Choosing N-representability conditions beyond P, Q and G: 8 electrons in 7 orbitals of the singlet [CH]C#N

The singlet C₂HN (SMILES [CH]C#N, with its heavy atoms numbered from the left). It lies along z. Bond lengths in Å: C1–C2 1.27; C2–N 1.20. We keep 8 electrons in 7 delocalized RHF/cc-pVDZ orbitals, named by their main parts, and freeze the other 12. Filled in the mean field: 1 = σ(C2–N), 2 = sp(N), 3 = πy(C1–C2–N), 4 = πx(C1–C2). Empty: 5 = πy*(C1–C2) + πy*(C2–N), 6 = πy*(C1–C2) − πy*(C2–N), 7 = σ*(C2–N).

H = Σ h_pq E_pq + ½ Σ (pq|rs)(E_pq E_rs − δ_qr E_ps), where E_pq = a_p†a_q + b_p†b_q, and a and b annihilate up and down electrons. Our bounds are for this finite model, defined by these rounded integrals, with h_pq = h_qp, (pq|rs) = (qp|rs) = (rs|pq) and all others zero. Repulsion integrals under 15 were replaced by their mean field. All energies are in millihartree.
h11 = −4582, h22 = −3599, h33 = −3363, h44 = −2648, h55 = −2894, h66 = −2944, h77 = −3003, h12 = 220, h17 = 220, h27 = 93, h35 = 337, h36 = −6, h56 = 440
(11|11) = 772, (11|22) = 576, (11|33) = 502, (11|44) = 286, (11|55) = 405, (11|66) = 495, (11|77) = 730, (22|22) = 707, (22|33) = 397, (22|44) = 224, (22|55) = 377, (22|66) = 430, (22|77) = 565, (33|33) = 462, (33|44) = 346, (33|55) = 379, (33|66) = 453, (33|77) = 511, (44|44) = 510, (44|55) = 391, (44|66) = 371, (44|77) = 313, (55|55) = 441, (55|66) = 418, (55|77) = 406, (66|66) = 478, (66|77) = 515, (77|77) = 743
(12|12) = 87, (13|13) = 64, (15|15) = 37, (16|16) = 31, (17|17) = 134, (23|23) = 18, (25|25) = 27, (26|26) = 36, (27|27) = 61, (35|35) = 99, (36|36) = 97, (37|37) = 30, (45|45) = 15, (56|56) = 146, (57|57) = 16, (67|67) = 42
(11|12) = −90, (11|17) = −87, (11|27) = −17, (11|35) = −131, (11|56) = −145, (22|12) = 58, (22|17) = −77, (22|27) = 73, (22|35) = −139, (22|36) = 52, (22|56) = −173, (33|12) = −55, (33|27) = −41, (33|35) = −29, (33|36) = −58, (33|56) = −42, (44|12) = −40, (44|17) = 34, (44|27) = −39, (44|35) = 87, (44|36) = −20, (44|56) = 102, (55|17) = −40, (55|36) = 39, (55|56) = 15, (66|12) = −34, (66|27) = −28, (66|35) = −24, (66|36) = −30, (66|56) = −34, (77|12) = −87, (77|17) = −61, (77|27) = −22, (77|35) = −108, (77|36) = −37, (77|56) = −130
(12|17) = −28, (12|27) = 46, (12|35) = −19, (12|36) = 53, (12|56) = −29, (13|15) = −42, (13|25) = −17, (13|26) = 34, (13|57) = 20, (13|67) = −46, (15|16) = −23, (15|25) = 20, (15|26) = −27, (15|57) = −20, (15|67) = 27, (16|23) = 18, (16|25) = −18, (16|37) = −25, (16|57) = 16, (17|27) = −56, (17|35) = 56, (17|36) = −74, (17|56) = 62, (23|25) = −18, (25|26) = −28, (26|67) = −21, (27|35) = −24, (27|36) = 49, (27|56) = −30, (35|36) = −26, (35|56) = 113, (36|56) = −19, (57|67) = −16

How cheaply can we bound the energy E of the lowest singlet to within 0.5? The variational 2-RDM (two-electron reduced density matrix) lower bound, or bootstrap, is a semidefinite program. Its unknowns are the one- and two-body moments (expectation values), and it minimizes ⟨H⟩ under conditions that the true state meets. The moments that it finds, the minimizer, need not be those of any state. They can be taken real, and averaged over spin rotations and the changes of orbitals' signs that leave H unchanged. We start with the sum rules ⟨N⟩ = 8, ⟨E_pq N⟩ = 8⟨E_pq⟩ and ⟨S²⟩ = 0, and with ⟨O†O⟩ ≥ 0 for every O that removes two electrons (the P condition), adds two (Q) or moves one (G). At each step we try further conditions, going on to larger ones, up to a limit, if none gains much. We shortlist them by their results, and from that list keep the cheapest that meets the target, or else the cheapest that gains at least half as much as the best.

For orbital 1, say, n1 = E11, m1 = 2 − n1, S1 is its spin, and z1, s1 and d1 project on zero, single and double occupation. A configuration lists the number of electrons in each orbital. The upper bound comes from a trial state, here the lowest singlet eigenvector, at −17004.42. Its main configurations, with their weights rounded down, are 2222000 94.9%, 2202200 1.9%, 2202020 0.39%, 2220200 0.34%, 2202110 0.26%, 1212011 0.24%. Numbers are computed in floating point unless they are called proved. Proved bounds are rounded outwards. Unproved energies and gains can be off by 1 in their last digit, as we round them so that they add up. Working uses the printed numbers, an expectation value given without working uses the unrounded moments, and a 0 may be a small number rounded.

Step 1. P, Q and G give −17018.56, which leaves a gap of 14.14. We show a few of the moments, rounded, in units of 10⁻⁴. We mostly pick ones that differ a lot from the trial state's, or that a test below depends on.
moment | meaning | trial state | minimizer
d7 | σ*(C2–N) doubly occupied | 28 | 50
m4 | holes in πx(C1–C2) | 78 | 370
n5 | electrons in orbital 5 | 617 | 1062
z1 | σ(C2–N) empty | 20 | 47
S1·S6 | spin correlation of σ(C2–N) and orbital 6 | 8 | 24
E63 | an electron from πy(C1–C2–N) to orbital 6 | 565 | 640
E63² | a pair from πy(C1–C2–N) to orbital 6 | −1247 | −1788
Against the trial state, the minimizer changes the terms of H that move no electrons by +24.3. Among the others, it saves most on moving an electron from πy(C1–C2–N) to orbital 6 (−7.1), then a pair from πy(C1–C2–N) to orbital 6 (−5.2), then a pair from σ(C2–N) to σ*(C2–N) (−5.1).
With K = n5 + n6 + n7 electrons excited, ⟨K(K − 1)⟩/⟨K⟩ would be 1 for double excitations alone. It is 1.01 in the trial state and 1.86 in the minimizer, whose excitations come in larger bunches.

To find the numbered tests, we scan thousands of simple inequalities at the minimizer, and pick a few that it breaks, favouring short ones with a large estimated gain. For contrast, we sometimes add one that it meets.

(1) An odd number of electrons in sp(N) leaves a net spin. With Y = m2 − 1 and T = 2 S1 + S2 + 2 S7, Y + 2Tz is odd, so its square is at least 1, and averaging over rotations gives 3Y² + 4T² ≥ 3.
⟨Y²⟩ = ⟨1 − m2 + 2 z2⟩ = 10000 − 323 + 2(66) = 9809
⟨T²⟩ = ⟨3 s1 + ¾ s2 + 3 s7 + 4 S1·S2 + 8 S1·S7 + 4 S2·S7⟩ = 3(49) + ¾(192) + 3(72) + 4(−32) + 8(−23) + 4(−41) = 31
⟨3Y² + 4T² − 3⟩ = 3(9809) + 4(31) − 30000 = −449, which is impossible. The trial state gives 216.

(2) The spin of orbital 6 can couple to σ(C2–N) only while that holds one electron, and S1·S6 is −¾ in a singlet and ¼ in a triplet. So S1·S6 ≤ ¼ s1.
⟨¼ s1 − S1·S6⟩ = ¼(49) − 24 = −11.75, which is impossible. The trial state gives 9.

(3) X = n7 − m1, the electrons in σ(C2–N) and σ*(C2–N) less 2, takes integer values, so X² ≥ X.
⟨X⟩ = ⟨n7 − m1⟩ = 173 − 143 = 30
⟨X²⟩ = ⟨m1 + n7 + 2 z1 + 2 d7 − 2 m1n7⟩ = 143 + 173 + 2(47) + 2(50) − 2(225) = 60
⟨½X(X − 1)⟩ = ½(60) − ½(30) = 15, so it holds. The trial state gives 39.

Erdahl's T1 condition is ⟨O†O + OO†⟩ ≥ 0 for any sum O of products of three annihilators. The three-body terms cancel. T2 is like T1, but for products of a creator followed by two annihilators. Braces limit O to some orbitals. Three sets in braces give the orbitals for each of O's three factors. Doublet or quartet limits O to that spin. We can ask that a few orbitals have a positive reduced density matrix, with only the electron numbers and spins that the other orbitals can complete. Its higher moments are new unknowns, shared with any other condition on those orbitals.
A condition's cost is its number of Lagrange multipliers: one for an equation or inequality, and r(r + 1)/2 for each spin block with r rows, which makes 3724 for P, Q and G. Its least eigenvalue is that of its matrix at the current minimizer, in the moments' units, with a row for each distinct product of operators. Its gain is the rise in the bound when we add it and solve again. A density matrix has a row for each allowed state. Higher moments are chosen to make the least eigenvalue as large as possible, even where kept conditions share them.
To search for good orbitals for a type of condition, we estimate the gains of many choices, solve with up to three of the most promising, and list the best. Other candidates may just take the orbitals of a numbered test. In all we solve with 14 conditions, and list 8.
condition | cost | least eigenvalue | gain
density matrix of {1,6} | 15 | −5.7 | 0.13
(2) for every choice of orbitals | 42 | – | 0.24
quartet T2 on {3,5}†{3,5,6}{4,5,6} | 78 | −76 | 1.51
density matrix of {1,2,7} | 105 | −2.1 | 1.79
T2 on {3,5}†{3,6}{5,6} | 126 | −76 | 1.25
T1 on {3,4,5,6} | 220 | −105 | 2.56
quartet T2 on {3,4,5,6} | 300 | −94 | 2.71
density matrices of {1,2,7}, {3,4,6} and {3,5,6} | 315 | −8.8 | 4.04
We keep T1 on {3,4,5,6}, and the gap falls to 11.58.

Step 2.
moment | meaning | trial state | minimizer
m4 | holes in πx(C1–C2) | 78 | 487
n5 | electrons in orbital 5 | 617 | 1156
z1 | σ(C2–N) empty | 20 | 50
m1m2 | holes in σ(C2–N) times holes in sp(N) | 24 | 136
E63 | an electron from πy(C1–C2–N) to orbital 6 | 565 | 618
⟨K(K − 1)⟩/⟨K⟩ is 1.64, against 1.01 in the trial state.

(4) An odd number of electrons in σ(C2–N), sp(N) and σ*(C2–N) leaves a net spin. With Y = m1 − m2 − n7 + 1 and T = S1 + S2 + S7, Y + 2Tz is odd, so 3Y² + 4T² ≥ 3.
⟨Y²⟩ = ⟨1 + 3 m1 − m2 − n7 + 2 z1 + 2 z2 + 2 d7 − 2 m1m2 − 2 m1n7 + 2 m2n7⟩ = 10000 + 3(146) − 321 − 169 + 2(50) + 2(66) + 2(51) − 2(136) − 2(224) + 2(158) = 9878
⟨T²⟩ = ⟨¾ s1 + ¾ s2 + ¾ s7 + 2 S1·S2 + 2 S1·S7 + 2 S2·S7⟩ = ¾(46) + ¾(190) + ¾(68) + 2(−30) + 2(−24) + 2(−37) = 46
⟨3Y² + 4T² − 3⟩ = 3(9878) + 4(46) − 30000 = −182, which is impossible. The trial state gives 316. Mixing in 182/498 ≈ 37% of the trial state would repair it, so alone it can close at most that much of the gap.

(5) The spin of σ(C2–N) can't pair fully with sp(N), πy(C1–C2–N) and σ*(C2–N) at once. They have spin j ≤ 3/2, and its product with a spin ½ is at least −(j + 1)/2. So S1·(S2 + S3 + S7) ≥ −(5/4) s1.
⟨(5/4) s1 + S1·S2 + S1·S3 + S1·S7⟩ = (5/4)(46) + (−30) + (−24) + (−24) = −20.5, which is impossible. The trial state gives 27.1. So alone it can close at most 20.5/47.6 ≈ 43% of the gap.

(6) W = S1·S2 − 3 S1·S6 vanishes unless σ(C2–N) has an unpaired electron. If only orbital 2 has one too, W ≥ −¾, and if only 6 has, W ≥ −¾. If both have, W is −½ in the quartet and ½ ± ½√13 in the doublets. So, rounding down, W ≥ −(11/8) s1.
⟨(11/8) s1 + S1·S2 − 3 S1·S6⟩ = (11/8)(46) + (−30) − 3(23) ≈ −36, which is impossible. The trial state gives 54. So alone it can close at most 36/90 ≈ 40% of the gap.

We solve with 28 conditions, and list 12. From a long list like this one we also drop some at random, but never the best of all.
condition | cost | least eigenvalue | gain
(4) alone | 1 | – | 0.07
(5) alone | 1 | – | 0.12
(6) alone | 1 | – | 0.09
quartet T2 on {3,5,6} | 45 | −55 | 0.73
doublet T2 on {3}†{2,7}{3,5,6} | 78 | −45 | 0.25
(4) for every choice of orbitals | 105 | – | 0.07
(6) for every choice of orbitals | 210 | – | 0.23
T1 on {1,2,6,7} | 220 | −18 | 1.13
quartet T2 on {1,2,6,7} | 300 | −29 | 1.32
doublet T2 on {1,7}†{1,2,7}{3,5,6} | 666 | −36 | 1.81
T1 on {1,2,3,6,7} | 875 | −42 | 3.63
density matrix of {1,2,6,7} | 902 | −0.87 | 2.89
We keep T1 on {1,2,3,6,7}, and the gap falls to 7.95.

Step 3.
moment | meaning | trial state | minimizer
m4 | holes in πx(C1–C2) | 78 | 394
n5 | electrons in orbital 5 | 617 | 1008
S4·S5 | spin correlation of πx(C1–C2) and orbital 5 | 0 | −111
E63 | an electron from πy(C1–C2–N) to orbital 6 | 565 | 612
E72E63 | electrons from sp(N) to σ*(C2–N) and from πy(C1–C2–N) to orbital 6 | −960 | −1262
⟨K(K − 1)⟩/⟨K⟩ is 1.59, against 1.01 in the trial state.

(7) Let T = S1 + S2 + S7, the spin of σ(C2–N), sp(N) and σ*(C2–N), and X = s2 − s1 − s7. If just 2 is singly occupied, X = 1 and a spin is left over, so T² ≥ ¾. Otherwise X ≤ 0. So T² ≥ ¾X.
⟨T² − ¾X⟩ = ⟨(3/2) s1 + (3/2) s7 + 2 S1·S2 + 2 S1·S7 + 2 S2·S7⟩ = (3/2)(59) + (3/2)(75) + 2(−23) + 2(−28) + 2(−37) = 25, so it holds. The trial state gives 84.

T2′ extends T2 by letting each of its two squares add its own single annihilators, on any of the same orbitals, to O.
We solve with 23 conditions, and list 9.
condition | cost | least eigenvalue | gain
quartet T2 on {1,2,7} | 45 | −17 | 0.28
density matrix of {1,2,7} | 105 | −1.2 | 0.40
T1 on {1,2}{2,7}{3,5,6} | 276 | −26 | 0.61
doublet T2 on {3,5,6}†{3,5}{1,2,7} | 666 | −42 | 0.45
T2 on {3,5,6}†{2,4}{3,5,6} | 837 | −38 | 0.66
T1 on {1,2,3,5,6} | 875 | −60 | 1.03
density matrix of {3,4,5,6} | 902 | −1.7 | 2.94
T2 on {3,4,5,6}†{3,5,6}{3,4,5,6} | 2130 | −50 | 1.03
T2′ on {3,4,5,6}†{3,4,5}{3,5,6} | 2380 | −72 | 1.57
We keep the density matrix of {3,4,5,6}, and the gap falls to 5.01.

Step 4.
moment | meaning | trial state | minimizer
m4 | holes in πx(C1–C2) | 78 | 168
n5 | electrons in orbital 5 | 617 | 768
m2n5 | holes in sp(N) times electrons in orbital 5 | 133 | 280
E71² | a pair from σ(C2–N) to σ*(C2–N) | −739 | −911
E71E53 | electrons from σ(C2–N) to σ*(C2–N) and from πy(C1–C2–N) to orbital 5 | −852 | −1095
Against the trial state, the minimizer changes the terms of H that move no electrons by +9.8. Among the others, it saves most on moving two electrons from σ(C2–N) and πy(C1–C2–N) to orbital 5 and σ*(C2–N) (−2.7), then a pair from σ(C2–N) to σ*(C2–N) (−2.3), then two electrons from sp(N) and πy(C1–C2–N) to orbital 6 and σ*(C2–N) (−2.1).
⟨K(K − 1)⟩/⟨K⟩ is 1.44, against 1.01 in the trial state.

We solve with 9 conditions, and list 4.
condition | cost | least eigenvalue | gain
quartet T2 on {1,2,6,7} | 300 | −15 | 0.43
doublet T2 on {1,2,7}†{1,2}{3,5,6} | 666 | −21 | 0.67
T2′ on {3,4,5,6}†{3,4,5}{3,5,6} | 2380 | 1.9 | 0.00
T1 on {1,2,3,7}{1,3,5,6}{2,3,5,6,7} | 2421 | −24 | 1.71
The last addition has cut the gain of T2′ on {3,4,5,6}†{3,4,5}{3,5,6} from 1.57 to 0.00. We keep T1 on {1,2,3,7}{1,3,5,6}{2,3,5,6,7}, and the gap falls to 3.30.

Step 5.
moment | meaning | trial state | minimizer
m4 | holes in πx(C1–C2) | 78 | 159
z4 | πx(C1–C2) empty | 39 | 66
S2·S4 | spin correlation of sp(N) and πx(C1–C2) | 0 | −33
E71² | a pair from σ(C2–N) to σ*(C2–N) | −739 | −861
E71E53 | electrons from σ(C2–N) to σ*(C2–N) and from πy(C1–C2–N) to orbital 5 | −852 | −996
⟨K(K − 1)⟩/⟨K⟩ is 1.40, against 1.01 in the trial state.

(8) W = 2 S2·S4 + S4·S5 vanishes unless πx(C1–C2) has an unpaired electron. If only orbital 2 has one too, W ≥ −3/2, and if only 5 has, W ≥ −¾. If both have, W is ¾ in the quartet and −¾ ± ½√3 in the doublets. So, rounding down, W ≥ −(13/8) s4.
⟨(13/8) s4 + 2 S2·S4 + S4·S5⟩ = (13/8)(27) + 2(−33) + (−6) ≈ −28.1, which is impossible. The trial state gives 0.

(9) An orbital that is empty or doubly occupied acts as a spin ½ (Anderson's pseudospin), which adding a pair flips. W = ¼[(n1 − 1)(n2 − 1) + (E12² + E21²)] is a product of the pseudospins of σ(C2–N) and sp(N). It is ¼ or −¾ if neither is singly occupied, and otherwise 0. So W ≤ ¼(1 − s2).
⟨¼(1 − s2) − W⟩ = ⟨¼ m1 + ½ z2 − ¼ m1m2 − ½ E21²⟩ = ¼(112) + ½(51) − ¼(65) − ½(54) = 10.25, so it holds. The trial state gives 21.4.

We solve with 16 conditions, and list 9.
condition | cost | least eigenvalue | gain
density matrix of {2,4,5} | 105 | −0.57 | 0.05
(8) for every choice of orbitals | 210 | – | 0.03
density matrices of {1,2,4}, {1,2,7} and {2,4,5} | 315 | −0.89 | 0.37
density matrices of {1,2,3,7} and {1,2,6,7} | 1804 | −0.31 | 0.74
quartet T2 on {1,2,3,5,6,7}†{1,3,5,7}{2,3,5,7} | 1830 | −14 | 0.71
T2 on {1,2,6}†{1,7}{1,2,3,5,6} | 2031 | −11 | 0.34
T1 on {1,2,3,5,6,7} | 2695 | −8.3 | 0.20
quartet T2 on {1,2,3,5,6,7} | 4095 | −17 | 1.48
T2 on {1,2,3,6,7}†{1,2,3}{1,2,6,7} | 6085 | −12 | 0.57
We keep the density matrices of {1,2,3,7} and {1,2,6,7}, and the gap falls to 2.56.

Step 6.
moment | meaning | trial state | minimizer
m4 | holes in πx(C1–C2) | 78 | 129
n5 | electrons in orbital 5 | 617 | 702
z4 | πx(C1–C2) empty | 39 | 57
S2·S4 | spin correlation of sp(N) and πx(C1–C2) | 0 | −18
E51E73 | electrons from σ(C2–N) to orbital 5 and from πy(C1–C2–N) to σ*(C2–N) | 323 | 471
⟨K(K − 1)⟩/⟨K⟩ is 1.32, against 1.01 in the trial state.

(10) W = S2·S4 − S1·S4 vanishes unless πx(C1–C2) has an unpaired electron. If only orbital 2 has one too, W ≥ −¾, and if only 1 has, W ≥ −¼. If both have, W is 0 in the quartet and ±½√3 in the doublets. So, rounding down, W ≥ −⅞ s4.
⟨⅞ s4 + S2·S4 − S1·S4⟩ = ⅞(16) + (−18) − 7 = −11, which is impossible. The trial state gives 0.

We solve with 14 conditions, and list 10.
condition | cost | least eigenvalue | gain
(10) for every choice of orbitals | 210 | – | 0.03
density matrices of {1,2,4}, {2,3,4}, {2,4,5} and {2,4,7} | 420 | −0.46 | 0.05
quartet T2 on {1,3,5,6,7} | 1275 | −6.8 | 0.12
T1 on {1,2,3,5,6,7} | 2695 | −8.2 | 0.09
quartet T2 on {1,2,3,5,6,7} | 4095 | −14 | 0.85
all of T1 | 6958 | −9.4 | 0.20
quartet T2 on {1,2,3,5,6,7}†{1,3,4,5,6,7}{2,3,4,5,6,7} | 8001 | −14 | 0.85
T2 on {1,3,5,6,7}†{1,2,3,5}{1,3,5,6,7} | 14575 | −12 | 0.63
T2 on {1,2,3,5,6,7} | 27531 | −23 | 1.47
T2′ on {1,2,3,5,6,7} | 30201 | −38 | 2.35
We keep T2′ on {1,2,3,5,6,7}, and the gap falls to 0.21.

These six additions cost 36423, and meet the target. Leaving out each addition in turn would lose 0.00, 0.00, 0.11, 0.00, 0.00 and 2.35. So T1 on {1,2,3,7}{1,3,5,6}{2,3,5,6,7}, the costliest that the target can spare, could now be dropped, which would save 2421 and leave a gap of 0.21. For comparison, P, Q and G would leave 3.88 with all of T1 at a cost of 6958, or 0.23 with all of T2′ at a cost of 74781.

For the conditions that we kept, the Lagrange multipliers write H as a constant plus terms with nonnegative expectation values (a sum-of-squares certificate, too long to print). Rounding them and the trial state, checking in exact arithmetic and rounding the result outwards proves −17004.63 ≤ E ≤ −17004.41.
Evaluating the certificate in the trial state shows where the remaining gap is, rounded so as to add up: 0.01 in Q, 0.04 in G, 0.03 in the density matrix of {3,4,5,6} and 0.13 in T2′ on {1,2,3,5,6,7}. The other conditions have under 0.01 each.